Handy–Bessis bounds for the potential −5/r + 2r⁶ (three dimensions, ℓ = 2)

A particle in three dimensions has H = p² + V(r), with V = −5/r + 2r⁶ and ħ = 2m = 1. Its angular momentum is ℓ = 2. Bound the lowest level of this sector, E₀.

Bounds, including derived ones, are rounded outwards (lower ones down, upper ones up). Widths come from the printed numbers.

The reduced radial function u obeys −u″ + Uu = Eu, with U = 6r⁻² − 5r⁻¹ + 2r⁶, and vanishes at the origin like r³. The lowest state has no node, so μₜ = ∫rᵗ Gu dr, with G = r³, are the moments of a positive measure. For a test function Gh, (H − E)Gh = GR with
  R = −h″ − 6r⁻¹h′ + (2r⁶ − 5r⁻¹ − E)h.
At E = E₀, ∫GRu dr = 0. Taking h = rᵗ gives
  2μₜ₊₆ − Eμₜ − 5μₜ₋₁ − t(t + 5)μₜ₋₂ = 0
With μ₀ = 1, in terms of E, μ₁, μ₋₁, μ₂ and μ₃,
  μ₆ = 0.5E + 2.5μ₋₁
  μ₇ = 2.5 + 0.5Eμ₁ + 3μ₋₁
  μ₈ = 7 + 2.5μ₁ + 0.5Eμ₂
  μ₉ = 12μ₁ + 2.5μ₂ + 0.5Eμ₃

Their Hankel matrix must be positive, also when weighted by r⁻¹. For instance,
  μ₄μ₆ − μ₅² = 0.5Eμ₄ + 2.5μ₄μ₋₁ − μ₅² ≥ 0
  μ₅μ₇ − μ₆² = −0.25E² + 2.5μ₅ − 2.5Eμ₋₁ + 0.5Eμ₁μ₅ + 3μ₅μ₋₁ − 6.25μ₋₁² ≥ 0
Where that fails, some h has R > 0, which the integral above forbids at E₀. At E = 7,
  h = r² − 3.3r + 2.8
  h′ = 2r − 3.3
  h″ = 2
  R = 2r⁸ − 6.6r⁷ + 5.6r⁶ − 7r² + 18.1r − 17.1 + 5.8r⁻¹
R is positive for r > 0, with minimum 0.25 at r ≈ 1.60. As h > 0 too, the local energy E + R/h exceeds E, and E₀ > 7 (Barta).
At E = 12.4,
  h = r⁴ − 4r³ + 3.4r² + 3.7r − 4.76
  h′ = 4r³ − 12r² + 6.8r + 3.7
  h″ = 12r² − 24r + 6.8
  R = 2r¹⁰ − 8r⁹ + 6.8r⁸ + 7.4r⁷ − 9.52r⁶ − 12.4r⁴ + 44.6r³ − 58.16r² + 33.12r − 7.076 + 1.6r⁻¹
R is positive for r > 0, with minimum 0.035 at r ≈ 1.18. Here h changes sign at r ≈ 1.49. Kept only where h < 0, so that hR < 0, the test function is a trial state of energy below E, so E₀ < 12.4.
The table has the best bounds found as more moments are used, each with an exactly checked h. Diagonalization guides the search for E. The interval's width is relative to the first excitation energy in this sector, E₁ − E₀ ≈ 17.0.

moments up to | matrix size | E₀ | width | seconds
r⁶ | 4 | none | — | 0.02
r⁸ | 5 | ≥ 7.8 | — | 0.03
r¹⁰ | 6 | [9.0, 11.9] | 0.17 | 0.03
r¹² | 7 | [10.27, 10.74] | 0.028 | 0.04
r¹⁴ | 8 | [10.31, 10.414] | 0.0061 | 0.05
r¹⁶ | 9 | [10.3878, 10.411] | 0.0014 | 0.06
r²⁰ | 11 | [10.39173, 10.3928] | 6.3×10⁻⁵ | 0.1
r²⁴ | 13 | [10.391929, 10.391972] | 2.5×10⁻⁶ | 0.1
r²⁸ | 15 | [10.3919438, 10.3919459] | 1.2×10⁻⁷ | 0.2

With moments up to r¹²: without the matrix weighted by r⁻¹, only E₀ ≥ 10.12 is found. Any positive factor may multiply both the measure and the test function, which changes the recursion. With moments up to r¹², and factors scaled to the diagonalized state's size:

factor | E₀ | width
exp(−1.5r) | [10.11, 10.68] | 0.034
exp(−4r) | [10.12, 11.0] | 0.052
exp(−10r) | [9.6, 14.7] | 0.30
exp(−0.7r²) | [10.23, 10.46] | 0.014
exp(−2r²) | [10.33, 10.50] | 0.010
exp(−5r²) | [−26.4, 14.3] | 2.4

With the factor exp(−2r²),
  R = −h″ + (8r − 6r⁻¹)h′ + (2r⁶ − 16r² + 28 − 5r⁻¹ − E)h
  2μₜ₊₆ − 16μₜ₊₂ + [4(2t + 7) − E]μₜ − 5μₜ₋₁ − t(t + 5)μₜ₋₂ = 0
At E = 10.3,
  h = r⁶ − 5.7r⁵ + 12.3r⁴ − 13.7r³ + 9.24r² − 3.35r + 1.39
  h′ = 6r⁵ − 28.5r⁴ + 49.2r³ − 41.1r² + 18.48r − 3.35
  h″ = 30r⁴ − 114r³ + 147.6r² − 82.2r + 18.48
  R = 2r¹² − 11.4r¹¹ + 24.6r¹⁰ − 27.4r⁹ + 2.48r⁸ + 84.5r⁷ − 128.32r⁶ − 114.69r⁵ + 425.97r⁴ − 294.19r³ − 85.152r² + 196.505r − 88.007 + 13.15r⁻¹
R is positive for r > 0, with minimum 0.013 at r ≈ 0.869. Also h > 0, so E₀ > 10.3.
At E = 10.6,
  h = r⁴ − 2.6r³ + 2r² − 0.8r − 0.62
  h′ = 4r³ − 7.8r² + 4r − 0.8
  h″ = 12r² − 15.6r + 4
  R = 2r¹⁰ − 5.2r⁹ + 4r⁸ − 1.6r⁷ − 17.24r⁶ + 41.6r⁵ + 17.4r⁴ − 99.84r³ + 53.72r² + 32.08r − 34.788 + 7.9r⁻¹
R is positive for r > 0, with minimum 0.029 at r ≈ 0.973. Here h changes sign at r ≈ 1.85, so E₀ < 10.6.

moments up to | E₀ with this factor | width | seconds
r⁶ | none | — | 0.02
r⁸ | [9.1, 13.6] | 0.26 | 0.03
r¹⁰ | [9.8, 10.52] | 0.042 | 0.04
r¹² | [10.33, 10.50] | 0.010 | 0.05
r¹⁴ | [10.382, 10.414] | 0.0019 | 0.06
r¹⁶ | [10.386, 10.3928] | 4.0×10⁻⁴ | 0.07
r²⁰ | [10.39186, 10.39207] | 1.2×10⁻⁵ | 0.1
r²⁴ | [10.3919438, 10.391952] | 4.8×10⁻⁷ | 0.2
r²⁸ | [10.3919448, 10.3919451] | 1.8×10⁻⁸ | 0.2

E₀ is concave in the coefficient of r⁻¹ in V, with slope ⟨r⁻¹⟩. The same method gives E₀ ≥ 9.258567 at −6 and E₀ ≥ 11.512673 at −4. The chords to E₀ ≤ 10.3919451 at −5 put ⟨r⁻¹⟩ in [1.120, 1.134], and diagonalization gives 1.127.

Let E* be the lowest level for ℓ = 3. With test functions r⁴ exp(−2r²) h,
  R = −h″ + (8r − 8r⁻¹)h′ + (2r⁶ − 16r² + 36 − 5r⁻¹ − E)h
  2μₜ₊₆ − 16μₜ₊₂ + [4(2t + 9) − E]μₜ − 5μₜ₋₁ − t(t + 7)μₜ₋₂ = 0
  μ₆ = −18 + 0.5E + 2.5μ₋₁ + 8μ₂
  μ₇ = 2.5 − 22μ₁ + 0.5Eμ₁ + 4μ₋₁ + 8μ₃
  μ₈ = 9 + 2.5μ₁ − 26μ₂ + 0.5Eμ₂ + 8μ₄
At E = 16.6,
  h = r⁴ − 7r³ + 15r² − 10r + 6
  h′ = 4r³ − 21r² + 30r − 10
  h″ = 12r² − 42r + 30
  R = 2r¹⁰ − 14r⁹ + 30r⁸ − 20r⁷ − 4r⁶ + 112r⁵ − 188.6r⁴ − 148.8r³ + 426r² − 139r − 103.6 + 50r⁻¹
R is positive for r > 0, with minimum 0.63 at r ≈ 1.17. Also h > 0, so E* > 16.6.
At E = 17.8,
  h = r⁴ − 2.3r³ + 1.4r² − 0.47r − 0.9
  h′ = 4r³ − 6.9r² + 2.8r − 0.47
  h″ = 12r² − 13.8r + 2.8
  R = 2r¹⁰ − 4.6r⁹ + 2.8r⁸ − 0.94r⁷ − 17.8r⁶ + 36.8r⁵ + 27.8r⁴ − 94.54r³ + 29.78r² + 49.686r − 39.23 + 8.26r⁻¹
R is positive for r > 0, with minimum 0.014 at r ≈ 0.982. Here h changes sign at r ≈ 1.82, so E* < 17.8.
Moments up to r²⁸ put E* in [17.5645279, 17.5645282], and E* − E₀ in [7.1725828, 7.1725834].